A trapped atom with Weyl spin–orbit coupling

A spin-½ particle in three continuum dimensions has H = ½p² + ½r² + 1.5σ·p + 0.1σ·L, with Pauli matrices σ and ħ = m = 1. Enclose E, the lowest level of total angular momentum J = 3/2.

Bounds, including intermediate ones, are rounded outwards (lower ones down, upper ones up). Relative gaps and percentages come from the printed numbers.

The oscillator states (n, ℓ) in this sector have ℓ = 1 or 2, and energy 2n + ℓ + 3/2. On them σ·L = 1 and −3. The term in σ·p joins (n, 1) to (n, 2), with the squared element 2.25(n + 5/2), and (n, 2) to (n + 1, 1), with 2.25(n + 1). The sector is a chain with energies aᵢ and bonds bᵢ from i to i + 1:
i | n, ℓ | aᵢ | bᵢ²
0 | 0, 1 | 2.6 | 5.625
1 | 0, 2 | 3.2 | 2.25
2 | 1, 1 | 4.6 | 7.875
3 | 1, 2 | 5.2 | 4.5
4 | 2, 1 | 6.6 | 81/8
5 | 2, 2 | 7.2 | 6.75
6 | 3, 1 | 8.6 | 99/8
7 | 3, 2 | 9.2 | 9
8 | 4, 1 | 10.6 | 14.625
9 | 4, 2 | 11.2 | 11.25
10 | 5, 1 | 12.6 | 16.875
11 | 5, 2 | 13.2 | 13.5

Cutting the chain gives upper bounds. For lower bounds, Cauchy–Schwarz trades each bond b of the tail for shifts −w and −b²/w of its two sites. If the tail then stays above ε, there are at most as many levels below ε as negative pivots dᵢ = aᵢ − ε − bᵢ²/dᵢ₊₁.

Keep 5 sites, with w alternating between 1.8 and 1.2 from b₄ on. Site 5 becomes 7.2 − 1.2 − (81/8)/1.8 ≥ 0.375, and site 6 becomes 8.6 − 1.8 − 6.75/1.2 ≥ 1.175. Every two sites these rise by 0.75 and 0.13. At ε = 0.093:
  d₄ = 6.507 − 1.8 ≈ 4.707
  d₃ = 5.107 − 4.5/4.707 ≈ 4.151
  d₂ = 4.507 − 7.875/4.151 ≈ 2.6099
  d₁ = 3.107 − 2.25/2.6099 ≈ 2.2449
  d₀ = 2.507 − 5.625/2.2449 ≈ 0.0013
With no negative pivots, E ≥ 0.093. The plain cut at ε = 0.109 has
  d₄ = 6.491
  d₃ = 5.091 − 4.5/6.491 ≈ 4.3977
  d₂ = 4.491 − 7.875/4.3977 ≈ 2.7003
  d₁ = 3.091 − 2.25/2.7003 ≈ 2.25776
  d₀ = 2.491 − 5.625/2.25776 ≈ −0.00041
With one negative pivot, E ≤ 0.109.

Keep 10 sites, with w alternating between 1.2 and 1.5 from b₉ on. Site 10 becomes 12.6 − 1.5 − 11.25/1.2 ≥ 1.7250000, and site 11 becomes 13.2 − 1.2 − 16.875/1.5 ≥ 0.7500000. Every two sites these rise by 0.13 and 0.50. At ε = 0.0953247:
  d₉ = 11.1046753 − 1.2 ≈ 9.9047
  d₈ = 10.5046753 − 14.625/9.9047 ≈ 9.0281
  d₇ = 9.1046753 − 9/9.0281 ≈ 8.107788
  d₆ = 8.5046753 − (99/8)/8.107788 ≈ 6.978365
  d₅ = 7.1046753 − 6.75/6.978365 ≈ 6.137400014
  d₄ = 6.5046753 − (81/8)/6.137400014 ≈ 4.854953923
  d₃ = 5.1046753 − 4.5/4.854953923 ≈ 4.177786998
  d₂ = 4.5046753 − 7.875/4.177786998 ≈ 2.619706056
  d₁ = 3.1046753 − 2.25/2.619706056 ≈ 2.245800315
  d₀ = 2.5046753 − 5.625/2.245800315 ≈ 0.00000026
With no negative pivots, E ≥ 0.0953247. The plain cut at ε = 0.0953263 has
  d₉ = 11.1046737
  d₈ = 10.5046737 − 14.625/11.1046737 ≈ 9.187660666
  d₇ = 9.1046737 − 9/9.187660666 ≈ 8.125098994
  d₆ = 8.5046737 − (99/8)/8.125098994 ≈ 6.981615334
  d₅ = 7.1046737 − 6.75/6.981615334 ≈ 6.13784874
  d₄ = 6.5046737 − (81/8)/6.13784874 ≈ 4.85507293
  d₃ = 5.1046737 − 4.5/4.85507293 ≈ 4.1778081174
  d₂ = 4.5046737 − 7.875/4.1778081174 ≈ 2.619713985
  d₁ = 3.1046737 − 2.25/2.619713985 ≈ 2.245801314
  d₀ = 2.5046737 − 5.625/2.245801314 ≈ −0.00000023
With one negative pivot, E ≤ 0.0953263.

In exact arithmetic, with gaps relative to the oscillator energy 1:
sites | first w | lower | upper | relative gap | seconds
1 | 2.7 | −0.2 | 2.7 | 2.9 | 0.03
2 | 1.2 | −0.10 | 0.51 | 0.61 | 0.03
3 | 2 | 0.06 | 0.27 | 0.21 | 0.04
4 | 1.2 | 0.076 | 0.140 | 0.064 | 0.03
5 | 1.8 | 0.093 | 0.109 | 0.016 | 0.03
6 | 1.2 | 0.0945 | 0.0979 | 0.0034 | 0.05
8 | 1.2 | 0.095307 | 0.095396 | 8.9e-5 | 0.03
10 | 1.2 | 0.0953247 | 0.0953263 | 1.6e-6 | 0.04
12 | 1.2 | 0.095325040 | 0.095325057 | 1.7e-8 | 0.03

The eigenstate's weights on sites 0 to 9 are about 0.37212, 0.41502, 0.13606, 0.06139, 0.01172, 0.00315, 4.4e-4, 8.2e-5, 9.0e-6 and 1.3e-6 (uncertified). Second-order perturbation theory from site 0 gives 2.6 − 5.625/0.6 ≈ −6.775, which is below the best lower bound by 687% of 1.

The lowest level at four values of J:
J | without σ·p | lower | upper
1/2 | 1.5 | −0.40844 | −0.40843
3/2 | 2.6 | 0.09532 | 0.09533
5/2 | 3.7 | 0.68253 | 0.68254
7/2 | 4.8 | 1.32004 | 1.32005
Of these, J = 1/2 is the lowest.